Bounds on ground-state correlations in the extended Hubbard model of polypentalene ladder

An infinite chain of C3H units is modelled by one π orbital on each of the sites A, B, C (carbon). Each cell's bonds, with the far end's cell offset in brackets, are of three types:
  α: A–C, C–B(1), with t = 2.4
  β: B–A(1), with t = 2.4
  γ: A–B, with t = 2.2
Coordination numbers are 3 for A and B, and 2 for C.

  H = Σ_bonds [−t T_ij + V q_i q_j] + Σ_sites (U/2) q_i²,

with T_ij = Σ_σ (c†_iσ c_jσ + h.c.) and q_i = n_i − 1. Here V = 3 and U = 8. Energies are in eV. There is n = 1 electron per site, and e is the ground-state energy per site. What can be proved about ⟨q(C0)²⟩ and ⟨T(A0,C0)⟩ and about other local means, in any ground state averaged over the translations and point symmetries of H? Sites are named by position, so B1 is site B of cell 1.

Bounds and proved ranges are rounded outwards (lower ends down, upper ends up), and a tiny safety margin can shift even round values. Percentages and ratios come from the printed numbers.

Averaging also over spin rotations changes none of the means bounded here. The state's expectation values (moments) have the given density, and obey four more kinds of constraint. Minimizing and maximizing a mean over all symmetric moments that do so is a semidefinite program, whose dual certifies the range.

Positivity: ⟨O†O⟩ ≥ 0 for every O on one bond, and for all linear combinations of the following. Operators are taken from windows: those of radius 0 to 2, counted in bonds, around the sites A0 C0 hold 2, 5 and 10 sites. The largest supplies c_i; b_i. That of radius 1 supplies S_i; {n_i, n_i²}; c_i c_i; c†_i c_j; c_i c_j; ñ_i c_j; S_i c_j; c†_i c_j c_j; S_i S_j; S_i b_j. Here a pair i, j is a bond; ñ_i = n_i − 1; b_iσ = (2n_i,−σ − 1)c_iσ; S is the spin. Adjoints and all spin components are included. Positivity is also imposed for all O on the sites A0 C0 B1, B0 A1 C1, A0 B0 C0 and A0 B0 A1. These involve 801 moments and give e ≥ −2.555.

Energy: a ground state lies below every trial state. Uncorrelated sites, filled at random so as to minimize just the on-site terms, have energy 0. A Hartree–Fock state in a quadrupled cell (local spins up to 0.21, hardly any net spin) gives e ≤ −1.967. Matrix-product states of bond dimension 16, 40 and 100 give e ≤ −2.008, −2.122 and −2.160. So the moments' energy is held below −2.160.

Stationarity: ⟨[H, O]⟩ = 0 for every number-conserving O. A search among O of low degree gave 13 independent equations with no new moments, raising the bound to −2.545. An example follows. We write X_ij = Σ_σ (c†_iσ c_jσ + h.c.)(n_i,−σ − ½).
O = Σ_σ c†_iσ c_jσ − h.c., with i = C1, j = A1, gives after merging equivalent terms
  −4.8⟨q(A1)⟩ + 4.8⟨q(C1)⟩ − 5⟨X(A1,C1)⟩ + 5⟨X(C1,A1)⟩ + 2.2⟨T(B1,C1)⟩ − 2.4⟨T(A1,B2)⟩ + 2.4⟨T(B0,C1)⟩ − 3⟨q(B1) T(A1,C1)⟩ + 3⟨q(A1) T(C1,B2)⟩ − 3⟨q(B0) T(A1,C1)⟩ = 0.
From the best trial state's unrounded means these terms are about −0.039, −0.078, −0.033, −0.070, −0.139, 0.126, 0.194, −0.056, 0.063 and 0.033, with sum 0.001. Without stationarity, the moments found at the lowest and highest ⟨q(C0)²⟩ make it 0.17 and −0.01.

Stability: the state is a ground state of H − μN for some chemical potential μ, so ⟨O†[H − μN, O]⟩ ≥ 0. This is imposed for linear combinations of one-site operators from the window of radius 1. Since μ is unknown, they have to conserve N. For Hermitian O it is the sum rule ⟨[O, [H, O]]⟩ ≥ 0:
  O = q(C0) gives 4.8⟨T(A0,C0)⟩ ≥ 0.

The table has the proved ranges as constraints are added, and then as some are weakened again.
constraints | ⟨q(C0)²⟩ | ⟨T(A0,C0)⟩ | seconds
single bonds and energy | 0.000 to 1.000 | −0.567 to 2.000 | 0.3
positivity and energy | 0.090 to 0.759 | 0.594 to 1.402 | 7
+ stationarity | 0.160 to 0.668 | 0.663 to 1.359 | 6
+ stability | 0.160 to 0.668 | 0.663 to 1.359 | 7
all four, with the mean-field ceiling −1.967 | 0.112 to 0.736 | 0.481 to 1.367 | 6
no energy ceiling | 0.000 to 1.000 | −0.001 to 1.378 | 5
no energy ceiling and no stability | 0.000 to 1.000 | −1.368 to 1.378 | 6
For ⟨q(C0)²⟩, stationarity narrows the range by 24%. With no ceiling it is 2.0 times as wide. For ⟨T(A0,C0)⟩, stationarity narrows the range by 14%. With no ceiling it is 2.0 times as wide, and there stability cuts 50% of the range.

With all constraints, and P_ij = c†_i↑ c†_i↓ c_j↓ c_j↑ + h.c., the proved ranges are these, beside uncertified values.
mean | bonds apart | proved range | best trial state | mean field
⟨q(A0)⟩ | 0 | −0.108 to 0.125 | 0.008 | 0.002
⟨q(C0)⟩ | 0 | −0.249 to 0.216 | −0.016 | −0.004
⟨q(C0)²⟩ | 0 | 0.160 to 0.668 | 0.356 | 0.414
⟨q(A0)²⟩ | 0 | 0.254 to 0.644 | 0.387 | 0.420
⟨T(A0,C0)⟩ | 1 | 0.663 to 1.359 | 1.130 | 1.150
⟨T(B0,A1)⟩ | 1 | 0.152 to 1.520 | 0.963 | 1.022
⟨T(A0,B0)⟩ | 1 | −0.002 to 1.408 | 0.699 | 0.625
⟨S(A0)·S(C0)⟩ | 1 | −0.356 to 0.002 | −0.208 | −0.166
⟨S(B0)·S(A1)⟩ | 1 | −0.417 to 0.118 | −0.149 | −0.137
⟨S(A0)·S(B0)⟩ | 1 | −0.403 to 0.127 | −0.073 | −0.040
⟨S(A0)·S(B1)⟩ | 2 | −0.298 to 0.156 | 0.035 | 0.042
⟨q(B0) q(A1)⟩ | 1 | −0.501 to 0.091 | −0.141 | −0.132
⟨q(A0) q(B0)⟩ | 1 | −0.462 to 0.122 | −0.102 | −0.054
⟨q(A0) q(C0)⟩ | 1 | −0.463 to −0.046 | −0.166 | −0.169
⟨q(A0) q(B1)⟩ | 2 | −0.313 to 0.333 | 0.020 | −0.008
⟨P(A0,B0)⟩ | 1 | −0.242 to 0.320 | 0.052 | 0.052

The sign of the spin correlation is left open for ⟨S(A0)·S(C0)⟩, ⟨S(B0)·S(A1)⟩, ⟨S(A0)·S(B0)⟩ and ⟨S(A0)·S(B1)⟩. The ranges exclude none of the mean-field values. The energy itself is known to 18% of the 2.160 gained over the uncorrelated sites: −2.545 ≤ e ≤ −2.160 eV.